Gap at charge neutrality of a Dirac cone in an oblique superlattice with plane group p2

In the infinite plane, H = σ·p + U + mσz with p = −i∇ and

U = 0.2 C₁
m = 0.1 + 0.2 C₂
C₁ = cos x
C₂ = cos y

The coordinates are the phases of the reciprocal basis vectors b₁ and b₂, the second anticlockwise of the first, and energies are in units of ħ|b₁| times the cone's velocity. Reciprocal vectors G = (h, j) have integer entries, and |G|² = h² + 0.5hj + 1.5j². Number the bands in order as …, −1, 1, …, continuing from the bare cones. Bound Δ = min E₁(k) − max E₋₁(k). Γ is the point k = 0.

Bounds, including those on ‖W‖ and |k| below, are rounded outwards (lower ones down, upper ones up). Percentages and bounds on Δ come from the printed numbers.

Term-by-term estimates bound the two entries of W = U + mσz: −0.3 ≤ 0.1 + 0.2 C₁ + 0.2 C₂ ≤ 0.5 and −0.5 ≤ −0.1 + 0.2 C₁ − 0.2 C₂ ≤ 0.3. So ‖W‖ ≤ 0.5.

H has no lowest level, so a truncated matrix A gives no bound by itself. In the window |E| < 0.72, and for |k| ≤ 0.723, an omitted wave keeps a margin d = |G| − 0.723 − 0.5 − 0.72. If every d is positive, the omitted block of H − E has an inverse between ±1/d, even while W is being switched on. So by the Schur complement, with N states kept, bands −1 and 1 lie between levels N/2 and N/2 + 1 of A − R and the same levels of A + R, where R = Σ W|p⟩⟨p|W/d over the omitted states. A bound counts only if it falls inside the window. Where a coarse search puts the edges:

states | least d | E₋₁ at (0, 0), in A | certified | E₁ at (0, 0), in A | certified
18 | (√4 − 0.723) − 1.22 ≈ 0.06 | −0.0936 | [−0.0972, −0.0894] | 0.0936 | [0.0894, 0.0972]
46 | (√9 − 0.723) − 1.22 ≈ 1.06 | −0.09353 | [−0.09354, −0.09352] | 0.09353 | [0.09352, 0.09354]

In A, E₋₁ is too low with 18 states, and E₁ is too high with 18 states. The lattice's symmetries, with the spin turned to match, leave 1/2 of the zone, a polygon with corners (3/23, −12/23), (−3/23, 12/23), (14/23, −10/23), (9/23, 10/23) and (9/23, −13/23).

k | bare cones | E₋₁ | E₁
(0, 0) | 0, 0 | [−0.094, −0.093] | [0.093, 0.094]
(1/2, 0) | −0.50, 0.50 | [−0.490, −0.489] | [0.489, 0.490]
(0, 1/2) | −0.61, 0.61 | [−0.504, −0.503] | [0.503, 0.504]
(1/2, −1/2) | −0.71, 0.71 | [−0.623, −0.622] | [0.622, 0.623]
(3/23, −12/23) | −0.63, 0.63 | [−0.519, −0.518] | [0.518, 0.519]
(14/23, −10/23) | −0.72, 0.72 | [−0.606, −0.605] | [0.605, 0.606]

A is affine in k. On a triangle, the top Ritz value of A + R in the centre's states up to band −1 is convex, and so greatest at a corner. Six triangles give E₋₁ ≤ −0.038:

corners | top Ritz value there
(−3/46, 6/23), (−3/23, 12/23), (9/46, 5/23) | −0.297, −0.500, −0.298
(0, 0), (−3/46, 6/23), (9/46, 5/23) | −0.038, −0.276, −0.328
(3/23, −12/23), (0, 0), (9/23, 10/23) | −0.125, −0.045, −0.320
(3/23, −12/23), (14/23, −10/23), (9/23, −13/23) | −0.479, −0.576, −0.603
(3/23, −12/23), (14/23, −10/23), (9/23, 10/23) | −0.293, −0.545, −0.152
(9/46, 5/23), (−3/23, 12/23), (9/23, 10/23) | −0.338, −0.445, −0.570

For E₁, add to A − R a large multiple of the projector on the centre's states up to band −1. By its rank, the least eigenvalue is still at most the level that bounds E₁. That is concave, and so least at a corner. Six triangles give E₁ ≥ 0.038:

corners | least eigenvalue there
(−3/46, 6/23), (−3/23, 12/23), (9/46, 5/23) | 0.297, 0.499, 0.298
(0, 0), (−3/46, 6/23), (9/46, 5/23) | 0.038, 0.276, 0.328
(3/23, −12/23), (0, 0), (9/23, 10/23) | 0.119, 0.044, 0.315
(3/23, −12/23), (14/23, −10/23), (9/23, −13/23) | 0.479, 0.575, 0.603
(3/23, −12/23), (14/23, −10/23), (9/23, 10/23) | 0.289, 0.544, 0.145
(9/46, 5/23), (−3/23, 12/23), (9/23, 10/23) | 0.338, 0.444, 0.569

Conversely, E₋₁ ≥ −0.0935312 at Γ and E₁ ≤ 0.0935312 there too, so Δ ≤ 0.1870624. The slack is the distance to that, as a share of its size. Now bisect the worst cell repeatedly, each half keeping its parent's bound if that is better.

triangles | max E₋₁ ≤ | min E₁ ≥ | Δ ≥ | slack | time
6 + 6 | −0.038 | 0.038 | 0.076 | 59% | 67 ms
24 + 24 | −0.079 | 0.079 | 0.158 | 16% | 0.4 s
100 + 100 | −0.0935298 | 0.0935298 | 0.1870596 | 0.0015% | 1.6 s

So 0.1870596 ≤ Δ ≤ 0.1870624. Discarding the cells whose bounds rule them out puts the maximum within 0.001 of Γ and the minimum within 0.001 of Γ, up to symmetry.